Three strictly correlated electrons in a nanocrystal of 11 cubes

In continuous space, the density ρ is constant on unit cubes, listed with their lowest corners: A (0,1,0) 0.25, B (1,1,0) 0.45, C (0,2,0) 0.25, D (0,0,1) 0.15, E (0,1,1) 0.2, F (0,2,1) 0.2, G (1,2,1) 0.3, H (0,3,1) 0.2, J (1,3,1) 0.3, K (2,3,1) 0.45, L (2,4,1) 0.25. Pairs at distance d repel with w = 1/d. V is the least mean repulsion of any plan, a joint distribution of the 3 positions with density ρ.

Bounds on V are rounded outwards (lower ones down, upper ones up). Gaps come from the printed numbers.

With ∫rρ = (3.95, 7.75, 3.55) and ∫r²ρ = 36.10, the mean d² of a pair is at most (36.10 − 88.27/3) ≈ 6.68, which would need a fixed centre of mass. As w is falling and convex in d², V ≥ 1.160.

A plan on cell centres becomes a continuous one, with the same distances, when all particles slide together across their cells. This one gives V ≤ 1.414:
probability | cells | d² | repulsion, rounded
0.05 | AGK | 3, 9, 2 | 0.5774 + 0.3333 + 0.7071 = 1.6178
0.2 | AGL | 3, 14, 5 | 0.5774 + 0.2673 + 0.4472 = 1.2919
0.1 | BEJ | 2, 5, 5 | 0.7071 + 0.4472 + 0.4472 = 1.6015
0.2 | BFK | 3, 6, 5 | 0.5774 + 0.4082 + 0.4472 = 1.4328
0.15 | BHK | 6, 6, 4 | 0.4082 + 0.4082 + 0.5000 = 1.3164
0.15 | CDJ | 5, 3, 10 | 0.4472 + 0.5774 + 0.3162 = 1.3408
0.05 | CEJ | 2, 3, 5 | 0.7071 + 0.5774 + 0.4472 = 1.7317
0.05 | CGL | 2, 9, 5 | 0.7071 + 0.3333 + 0.4472 = 1.4876
0.05 | EHK | 4, 8, 4 | 0.5000 + 0.3536 + 0.5000 = 1.3536

For a lower bound, take any plan and round each coordinate up or down at random, independently and without bias, to a mesh of spacing h. That adds a variance of h²/6 on average, so if w″ ≤ κ the repulsion rises by at most κh²/6 for each pair and axis, or 3κh²/2 in all. Lowering 1/d to (3c² − d²)/(2c³) for d < c makes κ = 2/c³. Whatever the plan, each cell's weight goes equally to its corners, giving node occupations m. So for any potential u on the nodes, the rounded plan costs at least the mesh bound, Σmu + min(repulsion − Σu), minimized over all their configurations. For h = 1 and c = 2.6, with an optimal u rounded:
y = 1, z = 0, x = 0, 1, 2: m = 0.03125, 0.0875, 0.05625; u = 0.129, 0.218, 0.178
y = 2, z = 0, x = 0, 1, 2: m = 0.0625, 0.11875, 0.05625; u = 0.254, 0.349, 0.294
y = 3, z = 0, x = 0, 1: m = 0.03125, 0.03125; u = 0.25, 0.343
y = 0, z = 1, x = 0, 1: m = 0.01875, 0.01875; u = 0.032, 0.081
y = 1, z = 1, x = 0, 1, 2: m = 0.075, 0.13125, 0.05625; u = 0.218, 0.308, 0.261
y = 2, z = 1, x = 0, 1, 2: m = 0.1125, 0.20625, 0.09375; u = 0.35, 0.445, 0.409
y = 3, z = 1, x = 0, 1, 2, 3: m = 0.08125, 0.15625, 0.13125, 0.05625; u = 0.342, 0.471, 0.418, 0.248
y = 4, z = 1, x = 0, 1, 2, 3: m = 0.025, 0.0625, 0.125, 0.0875; u = 0.208, 0.324, 0.289, 0.157
y = 5, z = 1, x = 2, 3: m = 0.03125, 0.03125; u = 0.093, 0.02
y = 0, z = 2, x = 0, 1: m = 0.01875, 0.01875; u = 0.007, 0.046
y = 1, z = 2, x = 0, 1: m = 0.04375, 0.04375; u = 0.178, 0.261
y = 2, z = 2, x = 0, 1, 2: m = 0.05, 0.0875, 0.0375; u = 0.294, 0.402, 0.356
y = 3, z = 2, x = 0, 1, 2, 3: m = 0.05, 0.125, 0.13125, 0.05625; u = 0.289, 0.418, 0.378, 0.213
y = 4, z = 2, x = 0, 1, 2, 3: m = 0.025, 0.0625, 0.125, 0.0875; u = 0.178, 0.289, 0.251, 0.132
y = 5, z = 2, x = 2, 3: m = 0.03125, 0.03125; u = 0.066, 0
Rounded down, Σmu is 0.8968 and the minimum is 0.2205, with particles at (1, 0, 1), (1, 3, 1) and (1, 3, 1).

Finer meshes, with upper bounds from sliding plans across cells of side h (the best of which stands for V in gap/V), give
h | nodes | c | mesh bound | 3κh²/2, rounded up | V ≥ | V ≤ | gap/V | time
1 | 43 | 2.6 | 1.117 | 0.171 | 0.946 | 1.414 | 36% | 0.03 s
1/2 | 193 | 2.2 | 1.221 | 0.071 | 1.150 | 1.312 | 13% | 0.6 s
1/3 | 517 | 2.1 | 1.245 | 0.036 | 1.209 | 1.293 | 6.5% | 8 s

Averages over the finest plan (uncertified):
one electron in | the others' centre | nearest neighbour
A, around (0.5, 1.5, 0.5) | (1.7, 3.4, 1.5) | 2.0
B, around (1.5, 1.5, 0.5) | (1.3, 3.1, 1.5) | 2.0
C, around (0.5, 2.5, 0.5) | (1.6, 2.4, 1.5) | 2.0
D, around (0.5, 0.5, 1.5) | (1.5, 3.0, 1.2) | 2.2
E, around (0.5, 1.5, 1.5) | (1.6, 3.1, 1.1) | 2.0
F, around (0.5, 2.5, 1.5) | (1.9, 2.5, 0.9) | 2.0
G, around (1.5, 2.5, 1.5) | (1.2, 2.8, 1.0) | 1.9
H, around (0.5, 3.5, 1.5) | (1.7, 2.4, 1.1) | 2.1
J, around (1.5, 3.5, 1.5) | (1.1, 1.9, 1.0) | 2.1
K, around (2.5, 3.5, 1.5) | (0.8, 2.1, 1.1) | 2.2
L, around (2.5, 4.5, 1.5) | (1.0, 2.1, 1.1) | 2.3